Ground-state conditions that use the Hamiltonian: 6 electrons in 5 orbitals of 2-azetidinone with its C2–N bond stretched to 2.20 Å

2-azetidinone (C₃H₅NO, SMILES O=C1CCN1, with its heavy atoms numbered from the left), with its C2–N bond stretched from 1.35 to 2.20 Å. Bond lengths in Å: O–C2 1.16; C2–C3 1.47. We keep 6 electrons in 5 localized RHF/6-31G orbitals, and freeze the other 32. Filled in the mean field: 1 = σ(C2–C3), 2 = π(O–C2), 3 = σ(C2–N). Empty: 4 = σ*(O–C2–N), 5 = σ*(C2–C3).

H = Σ h_pq E_pq + ½ Σ (pq|rs)(E_pq E_rs − δ_qr E_ps), where E_pq = a_p†a_q + b_p†b_q, and a and b annihilate up and down electrons. Our bounds are for this finite model, defined by these rounded integrals, with h_pq = h_qp, (pq|rs) = (qp|rs) = (rs|pq) and all others zero. Repulsion integrals under 12 were replaced by their mean field. All energies are in millihartree.
h11 = −2905, h22 = −2432, h33 = −2100, h44 = −2107, h55 = −1754, h12 = −44, h13 = −60, h14 = 38, h15 = −241, h23 = 180, h24 = −71, h25 = −22, h34 = 271, h35 = −41, h45 = 26
(11|11) = 707, (11|22) = 319, (11|33) = 340, (11|44) = 428, (11|55) = 630, (22|22) = 680, (22|33) = 258, (22|44) = 421, (22|55) = 298, (33|33) = 521, (33|44) = 428, (33|55) = 320, (44|44) = 499, (44|55) = 392, (55|55) = 630
(13|13) = 20, (14|14) = 32, (15|15) = 144, (23|23) = 16, (24|24) = 98, (34|34) = 134, (35|35) = 18, (45|45) = 28
(11|13) = −23, (11|14) = 15, (11|15) = 45, (11|23) = −40, (11|24) = 63, (11|25) = 21, (11|34) = −101, (11|35) = 41, (11|45) = 22, (22|12) = 12, (22|15) = 61, (22|24) = −136, (22|25) = −21, (22|34) = −90, (22|45) = 41, (33|13) = 30, (33|14) = −27, (33|15) = 38, (33|24) = 67, (33|34) = 71, (33|35) = −21, (33|45) = −37, (44|13) = 21, (44|14) = −16, (44|15) = 90, (44|23) = −24, (44|24) = 33, (44|34) = −50, (55|13) = −27, (55|15) = −14, (55|23) = −31, (55|24) = 53, (55|25) = 22, (55|34) = −80, (55|35) = 45, (55|45) = 19
(12|14) = 12, (13|14) = −22, (13|15) = 20, (13|45) = −16, (14|45) = 24, (15|23) = −18, (15|24) = 19, (15|34) = −43, (15|35) = −16, (23|24) = −17, (23|34) = 40, (24|25) = 15, (24|45) = −14, (34|35) = −27, (34|45) = −25

We want to raise a lower bound on the energy E of the lowest singlet by using that it is an eigenstate, and not just any state. The variational 2-RDM (two-electron reduced density matrix) lower bound, or bootstrap, is a semidefinite program. Its unknowns are the one- and two-body moments (expectation values), and it minimizes ⟨H⟩ under conditions that the true state meets. The moments that it finds, the minimizer, need not be those of any state. They can be taken real, and averaged over spin rotations. They obey the sum rules ⟨N⟩ = 6, ⟨E_pq N⟩ = 6⟨E_pq⟩ and ⟨S²⟩ = 0, with ⟨b_p†a_q S₊⟩ = 0 since S₊ = Σ a_p†b_p annihilates a singlet. The usual conditions are ⟨O†O⟩ ≥ 0 for every O that removes two electrons (the P condition), adds two (Q) or moves one (G), and each splits into a singlet and a triplet block by the spin of O. We first tried the removal, attachment and spin-flip conditions below on top of P, Q and G, with thresholds just under the exact ones, but together they closed under 1% of the gap. So, to give them more to do, we start with P and G alone. At each step we try further conditions, going on to larger ones, up to a limit, if none gains much. We shortlist them by their results, and from that list keep the cheapest that gains at least nine tenths as much as the best.

For orbital 1, say, α1 = a1†a1, β1 = b1†b1, α1′ = 1 − α1, n1 = E11, m1 = 2 − n1, S1 is its spin, and z1, s1 and d1 project on zero, single and double occupation. A configuration lists the number of electrons in each orbital. The upper bound comes from a trial state, here the lowest singlet eigenvector, at −9421.291. Its main configurations, with their weights rounded down, are 22200 94.0%, 22020 3.5%, 22110 0.52%, 20220 0.49%, 02202 0.44%, 22011 0.39%. Numbers are computed in floating point unless they are called proved. Proved bounds are rounded outwards. Unproved energies and gains can be off by 1 in their last digit, as we round them so that they add up. Working uses the printed numbers, an expectation value given without working uses the unrounded moments, and a 0 may be a small number rounded.

If O takes the state into sectors whose energies are all at least E + Δ, then ⟨O†[H, O]⟩ ≥ Δ⟨O†O⟩. With O a combination of single annihilators (removal) or creators (attachment), this is a matrix condition on the two-body moments, as in the extended Koopmans theorem. For spin flips, O is a combination of the a_p†b_q, and we add the same inequality for O†, which cancels the three-body terms.

We need proved thresholds Δ. The trial state proves E ≤ −9421.291, and P, Q and G prove these bounds on the neighbouring sectors, all rounded outwards.
Removing an electron gives a doublet, at least −9079.909. So removal energies are at least −9079.909 − (−9421.291) ≥ 341.
Adding an electron gives a doublet, at least −9238.907. So attachment energies are at least −9238.907 − (−9421.291) ≥ 182.
Flipping a spin gives a triplet, at least −9272.707. So spin-flip energies are at least −9272.707 − (−9421.291) ≥ 148.

Step 1. P and G give −9436.592, which leaves a gap of 15.301. We show a few of the moments, rounded, in units of 10⁻³. We mostly pick ones that differ a lot from the trial state's, or that a test below depends on.
moment | meaning | trial state | minimizer
m2 | holes in π(O–C2) | 12 | 52
n4 | electrons in σ*(O–C2–N) | 97 | 163
z2 | π(O–C2) empty | 5 | −2
S2·S3 | spin correlation of π(O–C2) and σ(C2–N) | −1 | −35
E42 | an electron from π(O–C2) to σ*(O–C2–N) | 7 | 28
E42² | a pair from π(O–C2) to σ*(O–C2–N) | −138 | −255
E42m2 | an electron from π(O–C2) to σ*(O–C2–N), times holes in π(O–C2) | 0 | −21
Against the trial state, the minimizer changes the terms of H that move no electrons by +25.49. Among the others, it saves most on moving a pair from π(O–C2) to σ*(O–C2–N) (−11.46), then an electron from π(O–C2) to σ*(O–C2–N) (−8.48), then a pair from σ(C2–N) to σ*(O–C2–N) (−4.72).
With K = n4 + n5 electrons excited, ⟨K(K − 1)⟩/⟨K⟩ would be 1 for double excitations alone. It is 0.98 in the trial state and 1.20 in the minimizer, whose excitations come in larger bunches.

The largest Δ at which each condition holds in the trial state is 393 for removal, 189 for attachment and 154 for spin flips, and in the minimizer 409, 213 and 51. That leaves out the eigenvectors of the right-hand side's matrix with eigenvalues under 0.0001.

At each step we search separately for broken removal, attachment and spin-flip inequalities, and reserve up to two numbered tests for them in this step, and up to one in each later step, even if other kinds of test promise more. To find the other numbered tests, we scan thousands of simple inequalities at the minimizer, and pick a few that it breaks, favouring short ones with a large estimated gain.

(1) This tests the energy of flipping a spin in π(O–C2), with O = a2†b2. We write out the commutator's largest terms, with the moments as plain numbers, and add the others last.
⟨[O†, [H, O]]⟩ = ⟨−136 E42m2 − 100 E32 + (784/3) S2·S4 + (128/3) S2·S3 + 24 E32n4 − 19 E51E42 + 67 E42m3 + …⟩ = −136(−0.0211) − 100(−0.0232) + (784/3)(−0.0065) + (128/3)(−0.0354) + 24(−0.0376) − 19(−0.0427) + 67(0.012) + 1.45 ≈ 4.14
⟨O†O + OO†⟩ = ⟨m2 − 2 z2⟩ = 0.0548
With Δ = 148, ⟨[O†, [H, O]]⟩ − Δ⟨O†O + OO†⟩ = 4.14 − 148(0.0548) ≈ −3.97, which is impossible. The trial state gives 1.32. Mixing in 3.97/5.29 ≈ 75% of the trial state would repair it, so alone it can close at most that much of the gap.

(2) This tests the amplitude for moving a pair from π(O–C2) to σ*(O–C2–N) with the Q operators u = a2†b2†, v = a2†b4† and w = a4†b4†.
⟨u†u⟩ = ⟨α2′β2′⟩ = ⟨z2⟩ = −2, which is already impossible
⟨v†v⟩ = ⟨α2′β4′⟩ = ⟨½ m2 − ¼ m2n4 − ⅓ S2·S4⟩ = ½(52) − ¼(96) − ⅓(−7) ≈ 4.3
⟨w†w⟩ = ⟨α4′β4′⟩ = ⟨1 − n4 + d4⟩ = 1000 − 163 + 73 = 910
⟨u†v⟩ = ⟨−b4†b2α2′⟩ = ⟨−½ E42m2⟩ = −½(−21) = 10.5
⟨u†w⟩ = ⟨a4†b4†b2a2⟩ = ⟨½ E42²⟩ = ½(−255) = −127.5
⟨v†w⟩ = ⟨−a4†a2 + a4†a2β4⟩ = ⟨−½ E42 + ½ E42n4⟩ = −½(28) + ½(−8) = −18
For O = 11u − 4v + w, ⟨O†O⟩ = 121(−2) + 16(4.3) + 910 − 88(10.5) + 22(−127.5) − 8(−18) ≈ −2848, which is impossible. The trial state gives 54.

Erdahl's T1 condition is ⟨O†O + OO†⟩ ≥ 0 for any sum O of products of three annihilators. The three-body terms cancel. Doublet or quartet limits O to that spin. We can ask that a few orbitals have a positive reduced density matrix, with only the electron numbers and spins that the other orbitals can complete. Its higher moments are new unknowns, shared with any other condition on those orbitals.
A condition's cost is its number of Lagrange multipliers: one for an equation or inequality, and r(r + 1)/2 for each spin block with r rows, which makes 1000 for P, Q and G. Its least eigenvalue is that of its matrix at the current minimizer, in the moments' units, with a row for each distinct product of operators. Its gain is the rise in the bound when we add it and solve again. A density matrix has a row for each allowed state. Higher moments are chosen to make the least eigenvalue as large as possible, even where kept conditions share them.
To search for good orbitals for a type of condition, we estimate the gains of many choices, solve with up to three of the most promising, and list the best. Other candidates may just take the orbitals of a numbered test. In all we solve with 11 conditions, and list 9.
condition | cost | least eigenvalue | gain
(1) alone | 1 | – | 0.678
(2) alone | 1 | – | 6.964
density matrix of {2,4} | 15 | −5.8 | 7.384
attachment energies ≥ 182 | 15 | – | 0.000
removal energies ≥ 341 | 15 | – | 0.000
triplet Q | 55 | −5.3 | 0.830
quartet T1 | 55 | −5.3 | 0.830
singlet Q | 120 | −59 | 12.739
spin-flip energies ≥ 148 | 325 | – | 2.238
We keep singlet Q, and the gap falls to 2.562.

Step 2. The unit is now 10⁻⁴.
moment | meaning | trial state | minimizer
z1 | σ(C2–C3) empty | 49 | 60
m1n4 | holes in σ(C2–C3) times electrons in σ*(O–C2–N) | 48 | 133
m3n5 | holes in σ(C2–N) times electrons in σ*(C2–C3) | 129 | 190
n4n5 | electrons in σ*(O–C2–N) times electrons in σ*(C2–C3) | 80 | 199
E51E43 | electrons from σ(C2–C3) to σ*(C2–C3) and from σ(C2–N) to σ*(O–C2–N) | 839 | 974
⟨K(K − 1)⟩/⟨K⟩ is 1.17, against 0.98 in the trial state.

(3) W = 5 S1·S5 − 3 S1·S4 vanishes unless σ(C2–C3) has an unpaired electron. If only orbital 5 has one too, W ≥ −15/4, and if only 4 has, W ≥ −¾. If both have, W is ½ in the quartet and −4 or 3 in the doublets. So W ≥ −4 s1.
⟨4 s1 + 5 S1·S5 − 3 S1·S4⟩ = 4(28) + 5(−24) − 3(7) = −29, which is impossible. The trial state gives 22.9.

(4) An odd number of electrons in σ(C2–C3), σ(C2–N) and σ*(C2–C3) leaves a net spin. With Y = m1 + m3 − n5 − 1 and T = S1 + S3 + S5, Y + 2Tz is odd, so its square is at least 1, and averaging over rotations gives 3Y² + 4T² ≥ 3.
⟨Y²⟩ = ⟨1 − m1 − m3 + 3 n5 + 2 z1 + 2 z3 + 2 d5 + 2 m1m3 − 2 m1n5 − 2 m3n5⟩ = 10000 − 147 − 889 + 3(192) + 2(60) + 2(401) + 2(60) + 2(74) − 2(264) − 2(190) = 9822
⟨T²⟩ = ⟨¾ s1 + ¾ s3 + ¾ s5 + 2 S1·S3 + 2 S1·S5 + 2 S3·S5⟩ = ¾(28) + ¾(87) + ¾(72) + 2(−3) + 2(−24) + 2(1) ≈ 88
⟨3Y² + 4T² − 3⟩ = 3(9822) + 4(88) − 30000 = −182, which is impossible. The trial state gives 21.2.

The stability condition is ⟨[O†, [H, O]]⟩ ≥ 0 for every combination O of the E_pq, which keeps N and S and so can't lower the energy.
We solve with 13 conditions, and list 11.
condition | cost | least eigenvalue | gain
(4) alone | 1 | – | 0.124
density matrix of {2,4} | 15 | −1.8 | 0.124
attachment energies ≥ 182 | 15 | – | 0.000
removal energies ≥ 341 | 15 | – | 0.000
triplet Q | 55 | −15 | 1.058
quartet T1 | 55 | −15 | 1.058
(3) for every choice of orbitals | 60 | – | 0.027
density matrix of {1,4,5} | 91 | −1.9 | 0.557
density matrix of {1,3,5} | 91 | −1.6 | 0.775
stability condition | 325 | – | 0.000
spin-flip energies ≥ 148 | 325 | – | 0.000
The last addition has cut the gain of the density matrix of {2,4} from 7.384 to 0.124. We keep triplet Q, and the gap falls to 1.504.

Step 3.
moment | meaning | trial state | minimizer
z1 | σ(C2–C3) empty | 49 | 59
m1n4 | holes in σ(C2–C3) times electrons in σ*(O–C2–N) | 48 | 138
n4n5 | electrons in σ*(O–C2–N) times electrons in σ*(C2–C3) | 80 | 180
S1·S5 | spin correlation of σ(C2–C3) and σ*(C2–C3) | −20 | −21
E41² | a pair from σ(C2–C3) to σ*(O–C2–N) | −259 | −611
⟨K(K − 1)⟩/⟨K⟩ is 1.14, against 0.98 in the trial state.

(5) The spin of σ*(C2–C3) can couple to σ(C2–C3) only while that holds one electron, and S1·S5 is −¾ in a singlet and ¼ in a triplet. So S1·S5 ≥ −¾ s1.
⟨¾ s1 + S1·S5⟩ = ¾(21) + (−21) = −5.25, which is impossible. The trial state gives 3.

We solve with 9 conditions, and list 7.
condition | cost | least eigenvalue | gain
attachment energies ≥ 182 | 15 | – | 0.000
density matrix of {1,5} | 15 | −0.95 | 0.109
removal energies ≥ 341 | 15 | – | 0.000
(5) for every choice of orbitals | 20 | – | 0.102
quartet T1 | 55 | 0 | 0.000
density matrix of {1,4,5} | 91 | −2.3 | 0.618
spin-flip energies ≥ 148 | 325 | – | 0.000
We keep the density matrix of {1,4,5}, and the gap falls to 0.886.

Step 4.
moment | meaning | trial state | minimizer
m1n4 | holes in σ(C2–C3) times electrons in σ*(O–C2–N) | 48 | 96
m2n5 | holes in π(O–C2) times electrons in σ*(C2–C3) | 9 | 49
n4n5 | electrons in σ*(O–C2–N) times electrons in σ*(C2–C3) | 80 | 132
E43² | a pair from σ(C2–N) to σ*(O–C2–N) | −3672 | −3694
E41E53 | electrons from σ(C2–C3) to σ*(O–C2–N) and from σ(C2–N) to σ*(C2–C3) | −408 | −477
Against the trial state, the minimizer changes the terms of H that move no electrons by +2.23. Among the others, it saves most on moving two electrons from σ(C2–C3) and σ(C2–N) to σ*(O–C2–N) and σ*(C2–C3) (−0.54), then a pair from σ(C2–N) to σ*(O–C2–N) (−0.29), then a pair from σ(C2–C3) to σ*(C2–C3) (−0.29).

T2 is like T1, but for products of a creator followed by two annihilators. T2′ extends T2 by letting each of its two squares add its own single annihilators, on any of the same orbitals, to O. Braces limit O to some orbitals. Three sets in braces give the orbitals for each of O's three factors.
We solve with 22 conditions, and list 11.
condition | cost | least eigenvalue | gain
removal energies ≥ 341 | 15 | – | 0.000
attachment energies ≥ 182 | 15 | – | 0.000
quartet T1 | 55 | 0 | 0.000
density matrix of {1,2,5} | 91 | −0.46 | 0.111
quartet T2 on {2,3,4}†{1,4,5}{2,4,5} | 171 | −4.2 | 0.096
density matrices of {1,2,5} and {1,3,5} | 182 | −0.52 | 0.175
T1 on {1,3,4,5} | 220 | −5.5 | 0.086
spin-flip energies ≥ 148 | 325 | – | 0.000
density matrix of {1,3,4,5} | 475 | −1.1 | 0.674
T2′ on {1,2,5} | 606 | −3.5 | 0.056
T2 on {1,2,5}†{1,2}{1,3,5} | 681 | −3.6 | 0.093
We keep the density matrix of {1,3,4,5}, and the gap falls to 0.212.

Step 5. The unit is now 10⁻⁵.
moment | meaning | trial state | minimizer
n5 | electrons in σ*(C2–C3) | 1744 | 1786
m1m2 | holes in σ(C2–C3) times holes in π(O–C2) | 58 | 92
m2n5 | holes in π(O–C2) times electrons in σ*(C2–C3) | 89 | 137
E51² | a pair from σ(C2–C3) to σ*(C2–C3) | −13600 | −13710
E51E43 | electrons from σ(C2–C3) to σ*(C2–C3) and from σ(C2–N) to σ*(O–C2–N) | 8389 | 8516

We solve with 6 conditions, and list 5.
condition | cost | least eigenvalue | gain
attachment energies ≥ 182 | 15 | – | 0.000
removal energies ≥ 341 | 15 | – | 0.000
quartet T1 | 55 | 0 | 0.000
spin-flip energies ≥ 148 | 325 | – | 0.000
density matrix of {2,3,4,5} | 475 | −2.6 | 0.107
We keep the density matrix of {2,3,4,5}, and the gap falls to 0.105.

How much does the threshold matter? The least spin-flip energy, from the sectors' lowest eigenvalues, is 152.6. We impose the spin-flip condition with several thresholds, valid or not.
Δ | bound at the start | with our other additions
−52 | −9436.592 | −9421.396
148 | −9434.354 | −9421.396
158 | −9433.276 | −9421.180
173 | −9425.366 | −9405.771
253 | over 100 above the trial state | over 100 above the trial state
From Δ = 158 on, a result lies above the trial state's −9421.291. So a threshold that is only guessed can give a false bound.

Our five additions cost 1216. Leaving out each addition in turn would lose 0.078, 0.021, 0.000, 0.309 and 0.107. So the density matrix of {1,4,5} could now be dropped. For comparison, P, Q and G leave 1.504 alone, or 0.008 with all of T2′.

For the conditions that we kept, the Lagrange multipliers write H as a constant plus terms with nonnegative expectation values (a sum-of-squares certificate, too long to print). Rounding them and the trial state, checking in exact arithmetic and rounding the result outwards proves −9421.397 ≤ E ≤ −9421.291.
Evaluating the certificate in the trial state shows where the remaining gap is, rounded so as to add up: 0.089 in G, 0.004 in singlet Q, 0.005 in triplet Q, 0.004 in the density matrix of {1,3,4,5} and 0.003 in the density matrix of {2,3,4,5}. The other conditions have under 0.001 each.